Overlapping pair projectors on a graph of six sites and six bonds

Each site has d states, and Pᵢⱼ projects two sites on the pair state (i,j) = Σₖ|kk⟩/√d. Enclose the lowest eigenvalue E₀ of
  (a) H = −4P₁₂ − 4P₂₃ − P₂₄ − P₂₅ − 3P₄₅ − 3P₅₆, with d = 5
  (b) H = −2P₁₂ − 2P₂₃ − 2P₂₄ − 2P₂₅ − P₄₅ − 2P₅₆, with d = 4
  (c) H = −3P₁₂ − 3P₂₃ − 4P₂₄ − 3P₂₅ − 3P₄₅ − 2P₅₆, with d = 5
  (d) H = −3P₁₂ − 3P₂₃ − 3P₂₄ − 2P₂₅ − 2P₄₅ − 3P₅₆, with d = 3

Bounds, including intermediate ones, are rounded outwards (lower ones down, upper ones up). Percentages come from the rounded numbers as printed.

(a) Giving each term its own lowest eigenvalue, E₀ ≥ −16. Two projectors that share a site obey PP′P = P/d², so their ranges overlap by 1/d. Divide each bond's coupling into weights w for its two ends. Around one site, Σ wP is then at most the top eigenvalue of the Gram matrix with diagonal w and other entries √(ww′)/d. That matrix is diagonal plus rank one, so a number λ, no less than any w, is at least that eigenvalue if Σ w/(dλ − (d − 1)w) ≤ 1. Split −H into the left sides of
  4P₁₂ + 4P₂₃ + P₂₄ + (1/2)P₂₅ ≤ 4.93, as 4/8.65 + 4/8.65 + 1/20.65 + 0.5/22.65 ≤ 0.9954
  (1/2)P₂₅ + 3P₄₅ + 3P₅₆ ≤ 3.64, as 0.5/16.2 + 3/6.2 + 3/6.2 ≤ 0.9987
So E₀ ≥ −8.57.

For an upper bound, take a + b + c with a = (1,2)(3,4)(5,6), b = (1,4)(2,3)(5,6), c = (1,2)(3,6)(4,5). Two such products, drawn together, form loops, and overlap by d^(loops − pairs). Pᵢⱼ multiplies that by 1 if i and j are an odd number of steps apart on a loop, by 1/d if an even number, and by 1/d² if on different loops. So
  ⟨a|H|a⟩ = −(7 + 9/25) = −184/25
  ⟨a|b⟩ = 1/5, ⟨a|H|b⟩ = −(1/5)(11 + 1/5 + 4/25) = −284/125
  ⟨a|c⟩ = 1/5, ⟨a|H|c⟩ = −(1/5)(10 + 6/25) = −256/125
  ⟨b|H|b⟩ = −(7 + 9/25) = −184/25
  ⟨b|c⟩ = 1/25, ⟨b|H|c⟩ = −(1/25)(15 + 1/5) = −76/125
  ⟨c|H|c⟩ = −(7 + 9/25) = −184/25
and ⟨H⟩ = [−184/25 + 2·(−284/125) + 2·(−256/125) − 184/25 + 2·(−76/125) − 184/25]/[1 + 2·(1/5) + 2·(1/5) + 1 + 2·(1/25) + 1] = −3992/485 ≤ −8.2309.

Hence −8.57 ≤ E₀ ≤ −8.2309, a gap of 4.5% of the trial energy's depth below the spectrum's mean (at −16/25).

(b) Term by term, E₀ ≥ −11. Split −H into the left sides of
  2P₁₂ + 2P₂₃ + 2P₂₄ + P₂₅ ≤ 3.18, as 2/6.72 + 2/6.72 + 2/6.72 + 1/9.72 ≤ 0.9958
  P₂₅ + P₄₅ + 2P₅₆ ≤ 2.25, as 1/6 + 1/6 + 2/3 = 1
So E₀ ≥ −5.43.

For an upper bound, take a + b + c with a = (1,2)(3,4)(5,6), b = (1,3)(2,4)(5,6), c = (1,4)(2,3)(5,6). So
  ⟨a|H|a⟩ = −(4 + 7/16) = −71/16
  ⟨a|b⟩ = 1/4, ⟨a|H|b⟩ = −(1/4)(6 + 2/4 + 3/16) = −107/64
  ⟨a|c⟩ = 1/4, ⟨a|H|c⟩ = −(1/4)(6 + 2/4 + 3/16) = −107/64
  ⟨b|H|b⟩ = −(4 + 7/16) = −71/16
  ⟨b|c⟩ = 1/4, ⟨b|H|c⟩ = −(1/4)(6 + 2/4 + 3/16) = −107/64
  ⟨c|H|c⟩ = −(4 + 7/16) = −71/16
and ⟨H⟩ = [−71/16 + 2·(−107/64) + 2·(−107/64) − 71/16 + 2·(−107/64) − 71/16]/[1 + 2·(1/4) + 2·(1/4) + 1 + 2·(1/4) + 1] = −83/16 = −5.1875.

Hence −5.43 ≤ E₀ ≤ −5.1875, a gap of 5.4% of the trial energy's depth below the spectrum's mean (at −11/16). Numerically (uncertified) E₀ ≈ −5.3463, so the upper bound has 65% of the slack.

(c) Term by term, E₀ ≥ −18. Split −H into the left sides of
  3P₁₂ + 3P₂₃ + 3P₂₄ + 2P₂₅ ≤ 4.49, as 3/10.45 + 3/10.45 + 3/10.45 + 2/14.45 ≤ 0.9997
  P₂₄ + P₄₅ ≤ 1.2, as 1/2 + 1/2 = 1
  P₂₅ + 2P₄₅ + 2P₅₆ ≤ 2.51, as 1/8.55 + 2/4.55 + 2/4.55 ≤ 0.9961
So E₀ ≥ −41/5 = −8.2.

For an upper bound, take 3a + 2b + c with a = (1,2)(3,6)(4,5), b = (1,6)(2,3)(4,5), c = (1,5)(2,4)(3,6). So
  ⟨a|H|a⟩ = −(6 + 12/25) = −162/25
  ⟨a|b⟩ = 1/5, ⟨a|H|b⟩ = −(1/5)(9 + 9/25) = −234/125
  ⟨a|c⟩ = 1/5, ⟨a|H|c⟩ = −(1/5)(10 + 3/5 + 5/25) = −54/25
  ⟨b|H|b⟩ = −(6 + 12/25) = −162/25
  ⟨b|c⟩ = 1/25, ⟨b|H|c⟩ = −(1/25)(13 + 5/5) = −14/25
  ⟨c|H|c⟩ = −(4 + 14/25) = −114/25
and ⟨H⟩ = [9·(−162/25) + 12·(−234/125) + 6·(−54/25) + 4·(−162/25) + 4·(−14/25) − 114/25]/[9 + 12·(1/5) + 6·(1/5) + 4 + 4·(1/25) + 1] = −3952/555 ≤ −7.1207.

Hence −8.2 ≤ E₀ ≤ −7.1207, a gap of 17% of the trial energy's depth below the spectrum's mean (at −18/25).

(d) Term by term, E₀ ≥ −16. Split −H into the left sides of
  3P₁₂ + 3P₂₃ + 3P₂₄ + P₂₅ ≤ 5.24, as 3/9.72 + 3/9.72 + 3/9.72 + 1/13.72 ≤ 0.9989
  P₂₅ + 2P₄₅ + 3P₅₆ ≤ 3.67, as 1/9.01 + 2/7.01 + 3/5.01 ≤ 0.9951
So E₀ ≥ −8.91.

For an upper bound, take a + b + c with a = (1,2)(3,4)(5,6), b = (1,3)(2,4)(5,6), c = (1,4)(2,3)(5,6). So
  ⟨a|H|a⟩ = −(6 + 10/9) = −64/9
  ⟨a|b⟩ = 1/3, ⟨a|H|b⟩ = −(1/3)(9 + 3/3 + 4/9) = −94/27
  ⟨a|c⟩ = 1/3, ⟨a|H|c⟩ = −(1/3)(9 + 3/3 + 4/9) = −94/27
  ⟨b|H|b⟩ = −(6 + 10/9) = −64/9
  ⟨b|c⟩ = 1/3, ⟨b|H|c⟩ = −(1/3)(9 + 3/3 + 4/9) = −94/27
  ⟨c|H|c⟩ = −(6 + 10/9) = −64/9
and ⟨H⟩ = [−64/9 + 2·(−94/27) + 2·(−94/27) − 64/9 + 2·(−94/27) − 64/9]/[1 + 2·(1/3) + 2·(1/3) + 1 + 2·(1/3) + 1] = −76/9 ≤ −8.4444.

Hence −8.91 ≤ E₀ ≤ −8.4444, a gap of 7.0% of the trial energy's depth below the spectrum's mean (at −16/9). Numerically E₀ ≈ −8.7702, so the upper bound has 70% of the slack.